Bazley's projection for a perturbed oscillator in three dimensions

(a) A particle in three dimensions has H = −∇² + V with V = V₀ + P, V₀ = r²/4 and P = r⁴/(2(r² + 2)) (ħ²/2m = 1). E₀ is its lowest energy with angular momentum ℓ = 3. Bound E₀ from below using only matrix elements of 1/P.
(b) As in (a), with V₀ = r².

Bounds are rounded outwards (lower ones down, upper ones up). Gaps and percentages come from the rounded numbers as printed.

(a) Writing ψ = r³Yf(r), with Y a spherical harmonic, makes f a radial function in 9 dimensions, with ∇²f = f″ + 8f′/r and weight r⁸.

With V₀ alone the levels are eₙ = (1/2)(4n + 9), so E₀ ≥ 9/2. As P > 0, Cauchy–Schwarz gives P ≥ Σ|φᵢ⟩(M⁻¹)ᵢⱼ⟨φⱼ| over the first few eigenfunctions, with Mᵢⱼ = (φᵢ, φⱼ/P). This leaves all other levels unmoved. Here 1/P = 2/r² + 4/r⁴. In units of ‖φ₀‖², integrals are averages over e^(−r²/2), with ⟨rⁿ⁺²⟩/⟨rⁿ⟩ = n + 9.

Start with φ₀ = e^(−r²/4):
  M₀₀ = ⟨4/r⁴ + 2/r²⟩ = 4/35 + 2/7 = 2/5
The lowest level moves to 9/2 + 5/2 = 7, but e₁ = 13/2 stays put and caps the bound.

Add φ₁ = (1 − r²/9)e^(−r²/4), of energy 13/2 and squared norm 2/9:
  M₀₁ = ⟨4/r⁴ + 14/(9r²) − 2/9⟩ = 4/35 + 2/9 − 2/9 = 4/35
  M₁₁ = ⟨4/r⁴ + 10/(9r²) − 32/81 + 2r²/81⟩ = 4/35 + 10/63 − 32/81 + 2/9 = 284/2835
On this span the operator is diag(e) + M⁻¹diag(‖φ‖²) = [[550/67, −63/67], [−567/134, 656/67]]. Its characteristic equation 134E² − 2412E + 10237 = 0 has no root below 6.85, which is under e₂ = 17/2 and so bounds E₀.

Add φ₂ = (1 − 2r²/9 + r⁴/99)e^(−r²/4), of energy 17/2 and squared norm 8/99:
  M₀₂ = ⟨4/r⁴ + 10/(9r²) − 40/99 + 2r²/99⟩ = 4/35 + 10/63 − 40/99 + 2/11 = 16/315
  M₁₂ = ⟨4/r⁴ + 2/(3r²) − 470/891 + 58r²/891 − 2r⁴/891⟩ = 4/35 + 2/21 − 470/891 + 58/99 − 2/9 = 1424/31185
  M₂₂ = ⟨4/r⁴ + 2/(9r²) − 544/891 + 4r²/33 − 28r⁴/3267 + 2r⁶/9801⟩ = 4/35 + 2/63 − 544/891 + 12/11 − 28/33 + 26/99 = 1264/31185
On this span the operator is diag(e) + M⁻¹diag(‖φ‖²) = [[6642/809, −781/809, 16/809], [−7029/1618, 9862/809, −1530/809], [198/809, −8415/1618, 10193/809]]. Its characteristic equation 1618E³ − 53394E² + 555113E − 1825515 = 0 has no root below 7.023, which is under e₃ = 21/2 and so bounds E₀.

Upper bound. Take f = (2 + r²)φ with φ = e^(−9r²/16), where the prefactor cancels the denominator of P. Averaging over the normalized φ², ⟨rⁿ⁺²⟩/⟨rⁿ⟩ = 4(n + 9)/9, so ⟨r²⟩ = 4, ⟨r⁴⟩ = 176/9 and ⟨r⁶⟩ = 9152/81. Then
  norm = ⟨r⁴ + 4r² + 4⟩ = 176/9 + 16 + 4 = 356/9
  kinetic = ⟨81r⁶/64 + 9r⁴/16 + r²/16⟩ = 143 + 11 + 1/4 = 617/4
  potential = ⟨3r⁶/4 + 2r⁴ + r²⟩ = 2288/27 + 352/9 + 4 = 3452/27
and E₀ ≤ (617/4 + 3452/27)/(356/9) = 30467/4272 < 7.132.

So 7.023 ≤ E₀ ≤ 7.132, a gap of 4.2% of the shift that P causes (2.60). Numerically (uncertified) E₀ ≈ 7.1018. On the same scale the lower bounds 4.500, 6.500, 6.850 and 7.023 miss it by 100%, 23%, 9.7% and 3.0%, and the upper by 1.2%.

(b) With V₀ alone the levels are eₙ = 4n + 9, so E₀ ≥ 9. Here 1/P = 2/r² + 4/r⁴. In units of ‖φ₀‖², integrals are averages over e^(−r²), with ⟨rⁿ⁺²⟩/⟨rⁿ⟩ = (n + 9)/2.

Start with φ₀ = e^(−r²/2):
  M₀₀ = ⟨4/r⁴ + 2/r²⟩ = 16/35 + 4/7 = 36/35
The lowest level moves to 9 + 35/36, which is under e₁ = 13 and so bounds E₀.

Add φ₁ = (1 − 2r²/9)e^(−r²/2), of energy 13 and squared norm 2/9:
  M₀₁ = ⟨4/r⁴ + 10/(9r²) − 4/9⟩ = 16/35 + 20/63 − 4/9 = 104/315
  M₁₁ = ⟨4/r⁴ + 2/(9r²) − 56/81 + 8r²/81⟩ = 16/35 + 4/63 − 56/81 + 4/9 = 776/2835
On this span the operator is diag(e) + M⁻¹diag(‖φ‖²) = [[4531/428, −91/214], [−819/428, 6131/428]]. Its characteristic equation 1712E² − 42648E + 258229 = 0 has no root below 10.38, which is under e₂ = 17 and so bounds E₀.

Upper bound. Take f = (2 + r²)φ with φ = e^(−3r²/4), where the prefactor cancels the denominator of P. Averaging over the normalized φ², ⟨rⁿ⁺²⟩/⟨rⁿ⟩ = (n + 9)/3, so ⟨r²⟩ = 3, ⟨r⁴⟩ = 11 and ⟨r⁶⟩ = 143/3. Then
  norm = ⟨r⁴ + 4r² + 4⟩ = 11 + 12 + 4 = 27
  kinetic = ⟨9r⁶/4 + 3r⁴ + r²⟩ = 429/4 + 33 + 3 = 573/4
  potential = ⟨3r⁶/2 + 5r⁴ + 4r²⟩ = 143/2 + 55 + 12 = 277/2
and E₀ ≤ (573/4 + 277/2)/27 = 1127/108 < 10.436.

So 10.380 ≤ E₀ ≤ 10.436, a gap of 4.0% of the shift that P causes (1.40). Numerically (uncertified) E₀ ≈ 10.4049. On the same scale the lower bounds 9.000, 9.972 and 10.380 miss it by 100%, 31% and 1.8%, and the upper by 2.2%.